Gap at charge neutrality of a Dirac cone in an oblique superlattice with plane group p1

In the infinite plane, H = σ·p + U + mσz with p = −i∇ and

U = −0.1 C₁ + 0.2 C₂ + 0.1 C₃
m = 0.2
C₁ = cos x
C₂ = sin y
C₃ = cos(x − y)

The coordinates are the phases of the reciprocal basis vectors b₁ and b₂, the second anticlockwise of the first, and energies are in units of ħ|b₁| times the cone's velocity. Reciprocal vectors G = (h, j) have integer entries, and |G|² = h² + 0.5hj + 1.5j². Number the bands in order as …, −1, 1, …, continuing from the bare cones. Bound Δ = min E₁(k) − max E₋₁(k). Γ is the point k = 0.

Bounds, including those on ‖W‖ and |k| below, are rounded outwards (lower ones down, upper ones up). Percentages and bounds on Δ come from the printed numbers.

Subdivision bounds the two entries of W = U + mσz: −0.16 ≤ 0.2 − 0.1 C₁ + 0.2 C₂ + 0.1 C₃ ≤ 0.56 and −0.56 ≤ −0.2 − 0.1 C₁ + 0.2 C₂ + 0.1 C₃ ≤ 0.16. So ‖W‖ ≤ 0.56.

H has no lowest level, so a truncated matrix A gives no bound by itself. In the window |E| < 0.79, and for |k| ≤ 0.723, an omitted wave keeps a margin d = |G| − 0.723 − 0.56 − 0.79. If every d is positive, the omitted block of H − E has an inverse between ±1/d, even while W is being switched on. So by the Schur complement, with N states kept, bands −1 and 1 lie between levels N/2 and N/2 + 1 of A − R and the same levels of A + R, where R = Σ W|p⟩⟨p|W/d over the omitted states. A bound counts only if it falls inside the window. Where a coarse search puts the edges:

states | least d | E₋₁ at (0, 0), in A | certified | E₁ at (0, 0), in A | certified
18 | (√4 − 0.723) − 1.35 ≈ −0.07 | −0.1917 | no bound | 0.1917 | no bound
46 | (√9 − 0.723) − 1.35 ≈ 0.93 | −0.19163 | [−0.19163, −0.19162] | 0.19163 | [0.19162, 0.19163]

In A, E₋₁ is too low with 18 states, and E₁ is too high with 18 states. The zone is a polygon with corners (14/23, −10/23), (9/23, 10/23), (9/23, −13/23), (−9/23, 13/23), (−9/23, −10/23) and (−14/23, 10/23).

k | bare cones | E₋₁ | E₁
(0, 0) | 0, 0 | [−0.192, −0.191] | [0.191, 0.192]
(1/2, 0) | −0.50, 0.50 | [−0.503, −0.502] | [0.502, 0.503]
(0, 1/2) | −0.61, 0.61 | [−0.603, −0.602] | [0.602, 0.603]
(1/2, −1/2) | −0.71, 0.71 | [−0.680, −0.679] | [0.679, 0.680]
(14/23, −10/23) | −0.72, 0.72 | [−0.662, −0.661] | [0.661, 0.662]
(9/23, 10/23) | −0.72, 0.72 | [−0.677, −0.676] | [0.676, 0.677]

A is affine in k. On a triangle, the top Ritz value of A + R in the centre's states up to band −1 is convex, and so greatest at a corner. Six triangles give E₋₁ ≤ −0.082:

corners | top Ritz value there
(−9/46, 13/46), (−9/23, 13/23), (−14/23, 10/23) | −0.389, −0.653, −0.658
(0, 0), (−9/46, 13/46), (−14/23, 10/23) | −0.091, −0.389, −0.618
(14/23, −10/23), (−9/23, −10/23), (−14/23, 10/23) | −0.139, −0.566, −0.082
(14/23, −10/23), (−9/23, 13/23), (0, 0) | −0.219, −0.231, −0.171
(14/23, −10/23), (9/23, −13/23), (−9/23, −10/23) | −0.571, −0.654, −0.432
(14/23, −10/23), (9/23, 10/23), (−9/23, 13/23) | −0.096, −0.618, −0.317

For E₁, add to A − R a large multiple of the projector on the centre's states up to band −1. By its rank, the least eigenvalue is still at most the level that bounds E₁. That is concave, and so least at a corner. Six triangles give E₁ ≥ 0.074:

corners | least eigenvalue there
(−9/46, 13/46), (−9/23, 13/23), (−14/23, 10/23) | 0.389, 0.652, 0.657
(0, 0), (−9/46, 13/46), (−14/23, 10/23) | 0.091, 0.389, 0.616
(14/23, −10/23), (−9/23, −10/23), (−14/23, 10/23) | 0.131, 0.564, 0.074
(14/23, −10/23), (−9/23, 13/23), (0, 0) | 0.211, 0.223, 0.171
(14/23, −10/23), (9/23, −13/23), (−9/23, −10/23) | 0.569, 0.653, 0.428
(14/23, −10/23), (9/23, 10/23), (−9/23, 13/23) | 0.088, 0.616, 0.311

Conversely, E₋₁ ≥ −0.19163 at Γ and E₁ ≤ 0.19163 there too, so Δ ≤ 0.38326. The slack is the distance to that, as a share of its size. Now bisect the worst cell repeatedly, each half keeping its parent's bound if that is better.

triangles | max E₋₁ ≤ | min E₁ ≥ | Δ ≥ | slack | time
6 + 6 | −0.082 | 0.074 | 0.156 | 59% | 72 ms
24 + 24 | −0.141 | 0.141 | 0.282 | 26% | 0.4 s
100 + 100 | −0.19119 | 0.19108 | 0.38227 | 0.26% | 1.6 s

So 0.38227 ≤ Δ ≤ 0.38326. Discarding the cells whose bounds rule them out puts the minimum within 0.027 of Γ, up to symmetry.